Freezing one spin at a time: a lower bound for a 12-site piece of the triangular lattice in the Hubbard model

The sites, with one orbital each, lie on a triangular grid:

   1   2   3   4   5
 6   7       8   9  10  11
                  12

The 18 nearest-neighbour bonds are 1–2–3–4–5, 6–7, 8–9–10–11, 1–6, 1–7, 2–7, 3–8, 4–8, 4–9, 5–9, 5–10, 9–12 and 10–12. The Hamiltonian is H = −t Σ hᵢⱼ + U Σ nᵢ↑nᵢ↓, where hᵢⱼ = Σσ (c†ᵢσ cⱼσ + h.c.) hops along a bond. Here t = 1 and U = 4, so energies are in units of t.

We bound E₀, the lowest energy of this finite lattice model with 14 electrons, from below using only 12×12 matrices.

Bounds are rounded outwards (lower ones down, upper ones up), unless marked “about”. Gaps and percentages come from the printed numbers.

The one-electron levels are −3.456, −2.645, −1.765, −0.514, −0.202, 0, 0.784, 1, 1.188, 1.612, 1.900 and 2.099, so 14 free electrons close a shell below a gap of 0.216. Minimizing the one-body part and the interaction separately gives about −7.60. From above, the best determinant found, which breaks spin symmetry with |n↑ − n↓| up to 0.79, gives −0.647 and a Lanczos vector of spin 1 over 627,264 determinants gives E₀ ≤ −1.971, a correlation energy of 1.324.

Every multiplet has a state with seven electrons of each spin. Write H = H↑ + H↓, where H↑ has the up spins' one-body terms and half of the interaction. The down electrons don't move in H↑ (a Falicov–Kimball model), so its minimum is found by freezing them on seven sites, raising those by 2, and filling the lowest seven levels. H↓ has the same minimum. There are 792 patterns, in 582 symmetry classes, and all were bounded in interval arithmetic in 0.03 s. These are the lowest eight and the highest two. A bond is cut if just one of its ends holds a frozen electron.

frozen on | equivalent patterns | bonds cut | moving electrons there | energy ≥
{1, 2, 4, 5, 7, 9, 10} | 1 | 9 | 2.45 | −2.1589
{1, 2, 4, 7, 8, 9, 10} | 1 | 11 | 2.53 | −2.0940
{1, 4, 5, 6, 7, 9, 10} | 1 | 8 | 2.45 | −2.0322
{1, 2, 4, 7, 9, 10, 12} | 1 | 10 | 2.53 | −2.0228
{1, 4, 6, 7, 8, 9, 10} | 1 | 10 | 2.52 | −1.9569
{1, 3, 4, 8, 9, 10, 12} | 2 | 8 | 2.43 | −1.9554
{1, 3, 4, 5, 8, 9, 10} | 2 | 7 | 2.42 | −1.9462
{1, 3, 5, 6, 7, 9, 10} | 1 | 11 | 2.49 | −1.9264
{1, 2, 3, 5, 6, 11, 12} | 2 | 11 | 2.78 | −0.4952
{1, 2, 5, 6, 8, 11, 12} | 2 | 13 | 2.92 | −0.3206

With {1, 2, 4, 5, 7, 9, 10} frozen, the filled levels are −2.278, −1.336, −1.075, −0.138, 0.365, 0.943 and 1.360, and the next is 2.632. Before rounding, the filled levels add up to the table's first energy, so E₀ ≥ 2×(−2.1589) = −4.3178. That closes 58% of the distance from −7.60 to the upper bound and leaves 177% of the correlation energy.

Nothing yet makes the frozen and the moving electrons share one density, as the two spins do at Sᶻ = 0 in any multiplet. Adding Σ wᵢ(nᵢ↑ − nᵢ↓) to H↑ and subtracting it from H↓ leaves H unchanged, and keeps the halves mirror images. A moving electron now pays wᵢ and a frozen one −wᵢ. The table gives mean densities per spin and site for the pattern above, each rounded on its own, and tuned values of w, with w₁ = 0.

equivalent sites | frozen | moving | trial state | w
1, 7 | 1 | 0.33 | 0.60 | 0
2 | 1 | 0.45 | 0.61 | 0.15
3 | 0 | 0.90 | 0.58 | 0.02
4 | 1 | 0.28 | 0.55 | −0.09
5 | 1 | 0.48 | 0.59 | 0.13
6 | 0 | 0.94 | 0.61 | 0.17
8 | 0 | 0.90 | 0.60 | 0.13
9 | 1 | 0.31 | 0.55 | −0.12
10 | 1 | 0.27 | 0.55 | −0.05
11 | 0 | 0.92 | 0.58 | 0.29
12 | 0 | 0.89 | 0.58 | 0.18

lowest patterns now | bonds cut | filled levels' sum ≥ | Σw over the pattern | energy ≥
{2, 4, 5, 8, 9, 10, 11} | 7 | −1.0847 | 0.44 | −1.5247
{1, 2, 3, 5, 6, 7, 11} | 6 | −0.7644 | 0.76 | −1.5244
{1, 2, 5, 7, 9, 10, 12} | 7 | −1.2338 | 0.29 | −1.5238
{1, 2, 4, 5, 7, 9, 11} | 10 | −1.1623 | 0.36 | −1.5223
{2, 3, 4, 6, 8, 11, 12} | 10 | −0.6709 | 0.85 | −1.5209
{3, 4, 6, 8, 9, 10, 12} | 7 | −1.2791 | 0.24 | −1.5191

So E₀ ≥ 2×(−1.5247) = −3.0494, and the gap shrinks by 54%, to 81% of the correlation energy. For other U and electron numbers N the same steps give:

U | N | a lowest pattern at w = 0 | bonds cut | E₀ ≥ | with tuned w | E₀ ≤ (determinant)
−4 | 14 | {2, 3, 5, 6, 8, 11, 12} | 13 | −37.403 | −36.438 | −34.862
0.5 | 14 | {1, 2, 4, 7, 8, 9, 10} | 11 | −13.968 | −13.551 | −13.422
2 | 14 | {1, 2, 4, 5, 7, 9, 10} | 9 | −9.511 | −8.545 | −7.462
8 | 14 | {1, 2, 4, 5, 7, 9, 10} | 9 | 4.871 | 6.092 | 9.127
16 | 14 | {3, 4, 5, 8, 9, 10, 12} | 2 | 21.718 | 22.641 | 25.731
4 | 8 | {5, 8, 11, 12} | 9 | −14.214 | −13.658 | −12.013
4 | 10 | {1, 5, 7, 8, 12} | 12 | −12.564 | −12.233 | −10.175
4 | 12 | {1, 3, 4, 7, 9, 10} | 14 | −10.346 | −9.052 | −6.393
4 | 16 | {2, 3, 4, 5, 8, 9, 10, 12} | 3 | 3.710 | 4.717 | 6.686
4 | 18 | {2, 3, 4, 5, 8, 9, 10, 11, 12} | 2 | 13.467 | 14.188 | 15.216
4 | 20 | {1, 2, 3, 4, 5, 8, 9, 10, 11, 12} | 3 | 24.102 | 24.496 | 25.170